The Ge–S π bond order in GeS from energy bounds alone

GeS has a bond of 2.03 Å, with z pointing from Ge to S. Ĥ is the Coulomb Hamiltonian of 10 electrons (38 more are frozen) in 8 orbitals: 10σ² 11σ² 12σ² 5π⁴ of Hartree–Fock (RHF) in cc-pVTZ, and the 3 virtual combinations closest to the STO-3G space. Its rounded integrals define a finite-basis problem, not the continuum one. Energies are in mEh, with totals counted from E(RHF) = −2472.988 Eh. The Fock levels are 10σ −923 (76% on S), 11σ −584 (60% on Ge), 12σ −381 (58% on Ge), 5π −374 (79% on S), 6π 94 (79% on Ge) and 13σ 378 (58% on Ge). Percentages are uncertified weights of orbitals on atoms and, below, of vectors in excitations i → a of the RHF determinant (only the largest are listed).

ψ is the lowest of 328 ¹A₁ states (in C₂v), and A is the Ge–S π bond order, ½(u†v + v†u) summed over spin, for their atomic p_x orbitals u and v. Operators are projected on these states. Atomic orbitals are the valence STO-3G functions, projected on the active orbitals and Löwdin-orthogonalized. Enclose ⟨A⟩ in ψ from the concavity of the lowest energy of Ĥ + λA, using a sharp floor under the second level and these trial states, found anew at each λ in fixed orbitals: configuration interaction truncated by excitation rank. Bounds are rounded outwards. Widths are taken from the printed bounds; other table entries, intermediate steps and diagnostics use unrounded values.

As exceptions, the worked example's bounds on ⟨A⟩, its δ, each λ* and ratios quoted in the text come from the printed numbers. The Ritz bound U is rounded up, and Temple's L down.

The RHF value is 0.813. A's spectrum lies between A₋ = −1 and A₊ = 1. With ψ as a trial state, the lowest ¹A₁ level of Ĥ + λ(A − 0.81) obeys E₀(λ) ≤ E₀(0) + λ(⟨A⟩ − 0.81). So ⟨A⟩ is enclosed by a Ritz bound U ≥ E₀(0) and Temple's L = E − σ²/(β − E) ≤ E₀(±λ), where E and σ are a trial state's mean energy and spread. β is the second level (at λ = 0, 90% 5π → 6π) rounded down, and is proved by an untimed Cholesky factorization after lifting the lowest state. λ is in mEh.

CISDT (127 functions) has U = −62.4. At λ = 100, L = −69.46 − 57.636²/(50 + 69.46) ≈ −97.3, so ⟨A⟩ ≥ 0.81 + (−97.3 + 62.4)/100 ≈ 0.46. At λ = −500, L = −112.28 − 62.760²/(141 + 112.28) ≈ −127.9, so ⟨A⟩ ≤ 0.81 + (−62.4 + 127.9)/500 ≈ 0.95.
λ | E | σ | β | L | ⟨A⟩
−1000 | −193.2 | 63.4 | 71 | −208.4 | ≤ 0.96
−500 | −112.3 | 62.8 | 141 | −127.9 | ≤ 0.95
−200 | −73.9 | 62.8 | 164 | −90.5 | ≤ 0.96
−100 | −65.7 | 62.1 | 159 | −82.9 | ≤ 1.02
0 | −62.5 | 60.4 | 131 | −81.4 | –
20 | −62.8 | 59.9 | 119 | −82.6 | ≥ −0.20
50 | −64.1 | 59.1 | 97 | −85.8 | ≥ 0.34
100 | −69.5 | 57.6 | 50 | −97.3 | ≥ 0.46
200 | −110.8 | 74.2 | −48 | −198.4 | ≥ 0.13
500 | −550.3 | 122 | −322 | −615.9 | ≥ −0.30

Summed over excited states, the uncertified curvature −E₀″(0) is χ = 2×0.214²/196 (90% 5π → 6π) + 2×0.140²/288 (74% 5π → 6π) + 2×0.139²/529 (69% 5π² → 6π²) + 2×0.145²/573 (34% 5π² → 6π²) + … ≈ 0.000919. If the uncertainty δ = U − L(0) = 19.0 and χ stayed constant, ±λ would give a width of 2δ/λ + χλ, which is least, 0.37, at λ* = √(38.0/0.000919) ≈ 200. Of the actual 0.49, rounding aside, about 60% comes from the errors of L, 35% from curvature and the rest from the error of U.

For each trial space, trying round λ in a range set by λ*, the excitation gap and A's spread, and with the width in units of 0.00799, the distance from RHF's 0.81264 to the uncertified true 0.80465:
trial | dimension | ms each | δ | λ* | best λ tried | lower | upper | width
RHF | 1 | <0.1 | 490 | 1000 | 100, −500 | A₋ | A₊ | 250
CISD | 44 | 0.2 | 55 | 350 | 100, −500 | −0.5 | 1.0 | 190
CISDT | 127 | 0.4 | 19 | 200 | 100, −500 | 0.46 | 0.95 | 61
CISDTQ | 251 | 2 | 3.9 | 92 | 50, −100 | 0.67 | 0.87 | 25
CISDTQ5 | 309 | 2 | 0.17 | 19 | ±20 | 0.785 | 0.821 | 4.5

From CISDT to CISDTQ5, δ shrinks 110-fold and the width 14-fold. Of the uncertified shift, −0.0080, changes of occupation (chiefly 11σ −0.022, 12σ −0.032, 5π −0.092, 6π +0.122 and 13σ +0.030) supply −0.0435. The other 0.0355 is off-diagonal, A_pq times the density matrix, with its largest term from 5π–6π (2×0.291×0.0609 ≈ 0.035).

Varying Ge–S, with new orbitals but λ kept near its best value above, CISDTQ5 gives:
Ge–S | RHF value | β − U | δ | λ | lower | upper
1.80 Å | 0.8552 | 256 | 0.059 | ±10 | 0.832 | 0.852
2.03 Å | 0.8126 | 196 | 0.17 | ±20 | 0.785 | 0.821
2.40 Å | 0.7342 | 122 | 1.0 | 20, −50 | 0.66 | 0.80
2.70 Å | 0.6255 | 80 | 2.4 | ±50 | 0.52 | 0.77
3.20 Å | 0.2471 | 28 | 0.91 | ±20 | 0.41 | 0.63